Building Bazley's bound for ¹Σ⁺, ³Σ⁺ and ³Π in BeHe₂⁶⁺ (line, R = 1 bohr)

Two electrons move in the continuum around fixed nuclei: Be, He(1) and He(2) lie on a line in that order, with spacing R, where R = 1. In atomic units Ĥ = h₁ + h₂ + 1/r₁₂, with h = −∇²/2 − 4/r_Be − 2/r_He(1) − 2/r_He(2). Energies omit the nuclear repulsion, 4/1 + 8/1 + 8/2 = 16. The point group is C∞v, of whose rotations about the z axis only multiples of 45° are used to sort the states. In each of the sectors ¹Σ⁺ (totally symmetric), ³Σ⁺ and ³Π (transforming like x), the levels are E₀ ≤ E₁ ≤ …, with each multiplet counted once. Which configurations carry the lower bound on E₀?

Bounds are rounded outwards (lower ones down, upper ones up). Gaps and percentages come from the printed numbers.

The states of h below −1.62 are counted by the eigenvalues above 1 of its Birman–Schwinger kernel. Expanding that in 1950 Sturmians, with a bound on the rest, shows that eigenvalue number 28 is at most 0.986, so there are only 27: 9×σ + 5×π + 3×δ + φ. Gaussian orbitals |i⟩ approximate those, and 2×π + 4×σ more, marked °, allow for correlation. Bounds on their residuals prove h ≥ Σ eᵢ|i⟩⟨i| − 1.62(1 − P), where P projects on all 35. These are the main ones used below, with their radius about the centre of charge, their mean inverse distance from each kind of centre (which shows where they sit) and their e:

orbital | √⟨r²⟩ | ⟨1/r_Be⟩ | ⟨1/r_He(1)⟩ | ⟨1/r_He(2)⟩ | e
1σ | 0.822 | 3.90 | 1.09 | 0.52 | −11.089
2σ | 0.815 | 1.10 | 2.25 | 1.20 | −7.371
3σ | 1.30 | 0.81 | 1.22 | 1.96 | −5.207
1π | 1.17 | 1.07 | 0.98 | 0.60 | −4.719
4σ | 1.6 | 1.09 | 0.68 | 0.45 | −3.957
2π | 1.6 | 0.75 | 0.79 | 0.76 | −3.392
6σ | 1.8 | 0.77 | 0.76 | 0.86 | −2.547
3π | 2.4 | 0.57 | 0.58 | 0.43 | −2.500
4π | 2.2 | 0.55 | 0.54 | 0.58 | −2.158
8σ | 3.0 | 0.54 | 0.42 | 0.34 | −2.125
5π | 3.0 | 0.44 | 0.45 | 0.42 | −1.901
6π° | 1.7 | 0.95 | 1.24 | 0.63 | −1.355
10σ° | 1.6 | 1.77 | 1.17 | 1.20 | −1.354
7π° | 1.7 | 1.70 | 0.93 | 0.54 | −0.594
12σ° | 1.7 | 3.15 | 0.84 | 0.70 | −0.508

Without repulsion a configuration has its bare energy, the sum of its e. A state with an electron outside P is only known to lie above −11.089 − 1.62 = −12.709, a ceiling on every bound from these orbitals. Bazley's projection restores part of the repulsion: by Cauchy–Schwarz, 1/r₁₂ is at least the operator that is (Q r₁₂ Q)⁻¹ on a set Q of configurations and 0 elsewhere, so that replacement lowers every level. A bound is set either by an eigenvalue of the matrix inside Q or by something left outside. Q starts from the lowest configuration. Each later step adds the lowest one outside if that holds the bound down, and otherwise the one that gains most at that step. The first few give a certificate: with their bare energies D on a diagonal and a rounded matrix M ≥ Q r₁₂ Q, completing squares in D + M⁻¹ − x leaves as many negative ones as there are eigenvalues below x. That is done with the exact M⁻¹ and shown rounded, without terms under 0.0005, and rounding M and x can leave it a little below the table's row for the same configurations. The conclusions use each table's last row, and not these short certificates.

¹Σ⁺ has 13·14/2 (σ⊗σ) + 7·8/2 (π⊗π) + 3·4/2 (δ⊗δ) + 1·2/2 (φ⊗φ) = 126 configurations. From above, 256 correlated Gaussians give −19.9172, which leaves 2.2608 to recover from bare (1σ)².

added to Q | its bare energy | bound set by | E₀ ≥ | recovered
(1σ)² | −11.089 − 11.089 = −22.178 | Q's matrix | −20.415 | 78.0%
1σ 4σ | −11.089 − 3.957 = −15.046 | Q's matrix | −20.375 | 79.8%
1σ 2σ | −11.089 − 7.371 = −18.460 | Q's matrix | −20.338 | 81.4%
1σ 12σ° | −11.089 − 0.508 = −11.597 | Q's matrix | −20.302 | 83.0%
1σ 8σ | −11.089 − 2.125 = −13.214 | Q's matrix | −20.273 | 84.3%
1σ 10σ° | −11.089 − 1.354 = −12.443 | Q's matrix | −20.263 | 84.7%
1σ 6σ | −11.089 − 2.547 = −13.636 | Q's matrix | −20.253 | 85.1%
all 126 |  | Q's matrix | −20.122 | 90.9%

For the first three, with x = −20.342:

rows of M | rows of M⁻¹, to four decimals | diagonal of D + M⁻¹ − x
0.568  −0.140  −0.140 | 1.8592  0.1869  0.2132 | 0.0232
−0.140  1.363  0.026 | 0.1869  0.7528  0.0055 | 6.0488
−0.140  0.026  1.198 | 0.2132  0.0055  0.8595 | 2.7415

The quadratic form is about 6.049(v₂ + 0.031v₁ + 0.001v₃)² + 2.742(v₃ + 0.078v₁)² + 0.0009v₁². Outside Q nothing is below 1σ 3σ at −16.296, so E₀ ≥ −20.342, against the table's −20.338.

³Σ⁺ has 13·12/2 (σ⊗σ) + 7·6/2 (π⊗π) + 3·2/2 (δ⊗δ) = 102 configurations. From above, 256 correlated Gaussians give −17.5836, which leaves 0.8764 to recover from bare 1σ 2σ.

added to Q | its bare energy | bound set by | E₀ ≥ | recovered
1σ 2σ | −11.089 − 7.371 = −18.460 | Q's matrix | −17.687 | 88.2%
1σ 3σ | −11.089 − 5.207 = −16.296 | Q's matrix | −17.656 | 91.7%
2σ 3σ | −7.371 − 5.207 = −12.578 | Q's matrix | −17.651 | 92.3%
2σ 4σ | −7.371 − 3.957 = −11.328 | Q's matrix | −17.647 | 92.8%
1σ 6σ | −11.089 − 2.547 = −13.636 | Q's matrix | −17.644 | 93.1%
1σ 10σ° | −11.089 − 1.354 = −12.443 | Q's matrix | −17.639 | 93.7%
2σ 10σ° | −7.371 − 1.354 = −8.725 | Q's matrix | −17.636 | 94.0%
all 102 |  | Q's matrix | −17.611 | 96.9%

For the first three, with x = −17.652:

rows of M | rows of M⁻¹, to four decimals | diagonal of D + M⁻¹ − x
1.294  −0.355  0.132 | 0.8229  0.1601  −0.0604 | 0.0149
−0.355  1.768  −0.149 | 0.1601  0.6019  0.0488 | 1.9579
0.132  −0.149  1.404 | −0.0604  0.0488  0.7231 | 5.7971

The quadratic form is about 5.797(v₃ − 0.010v₁ + 0.008v₂)² + 1.957(v₂ + 0.082v₁)² + 0.0011v₁². Outside Q nothing is below 1σ 4σ at −15.046, so E₀ ≥ −17.652, against the table's −17.651.

³Π has 13·7 (σ⊗π) + 7·3 (π⊗δ) + 3·1 (δ⊗φ) = 115 configurations. From above, 256 correlated Gaussians give −14.8886, which leaves 0.9194 to recover from bare 1σ 1π.

added to Q | its bare energy | bound set by | E₀ ≥ | recovered
1σ 1π | −11.089 − 4.719 = −15.808 | Q's matrix | −14.995 | 88.4%
1σ 3π | −11.089 − 2.500 = −13.589 | Q's matrix | −14.979 | 90.2%
1σ 2π | −11.089 − 3.392 = −14.481 | Q's matrix | −14.969 | 91.3%
1σ 6π° | −11.089 − 1.355 = −12.444 | Q's matrix | −14.959 | 92.3%
1π 4σ | −4.719 − 3.957 = −8.676 | Q's matrix | −14.953 | 93.0%
1σ 7π° | −11.089 − 0.594 = −11.683 | Q's matrix | −14.948 | 93.5%
1σ 5π | −11.089 − 1.901 = −12.990 | Q's matrix | −14.944 | 94.0%
all 115 |  | Q's matrix | −14.914 | 97.2%

For the first three, with x = −14.97:

rows of M | rows of M⁻¹, to four decimals | diagonal of D + M⁻¹ − x
1.230  −0.261  −0.256 | 0.8559  0.0892  0.1153 | 0.0179
−0.261  2.242  0.203 | 0.0892  0.4601  −0.0405 | 1.8411
−0.256  0.203  1.744 | 0.1153  −0.0405  0.5950 | 1.0840

The quadratic form is about 1.841(v₂ + 0.048v₁ − 0.022v₃)² + 1.083(v₃ + 0.108v₁)² + 0.0009v₁². Outside Q nothing is below 1σ 4π at −13.247, so E₀ ≥ −14.97, against the table's −14.969.

Taking out of the full Q every configuration with an orbital of one symmetry lowers the bounds by:

orbitals | ¹Σ⁺ | ³Σ⁺ | ³Π
σ | 2.056 (to bare (1σ)²) | 0.849 (to bare 1σ 2σ) | 0.894 (to bare 1σ 1π)
π | 0.046 | 0.004 | 0.894 (to bare 1σ 1π)
δ | under 0.001 | under 0.001 | 0.004
φ | under 0.001 | unused | under 0.001

The full bounds took 23 s. In the vector that attains each (uncertified), the slack comes from the projected repulsion and from replacing h by e. Those two parts reach from the unrounded bound up to that vector's own true energy, and so need not add up to the gap to the Gaussians' upper bound. That gap is also given relative to the ionization energy (the ion's ground energy, from a separate trial function, less this level's upper bound: −11.082 + 19.917 = 8.835 for ¹Σ⁺, −11.082 + 17.583 = 6.501 for ³Σ⁺, −11.082 + 14.888 = 3.806 for ³Π).

sector | leading weights | true − projected repulsion | ⟨h₁ + h₂⟩ − bare | gap
¹Σ⁺ | (1σ)² 0.981, 1σ 2σ 0.012, 1σ 4σ 0.0027 | 2.1593 − 1.9550 = 0.2043 | 0.0220 | 0.2048 (2.3%)
³Σ⁺ | 1σ 2σ 0.988, 1σ 3σ 0.010, 2σ 3σ 0.00017 | 0.8290 − 0.8209 = 0.0081 | 0.0194 | 0.0274 (0.42%)
³Π | 1σ 1π 0.972, 1σ 2π 0.019, 1σ 3π 0.0050 | 0.8615 − 0.8450 = 0.0165 | 0.0133 | 0.0254 (0.67%)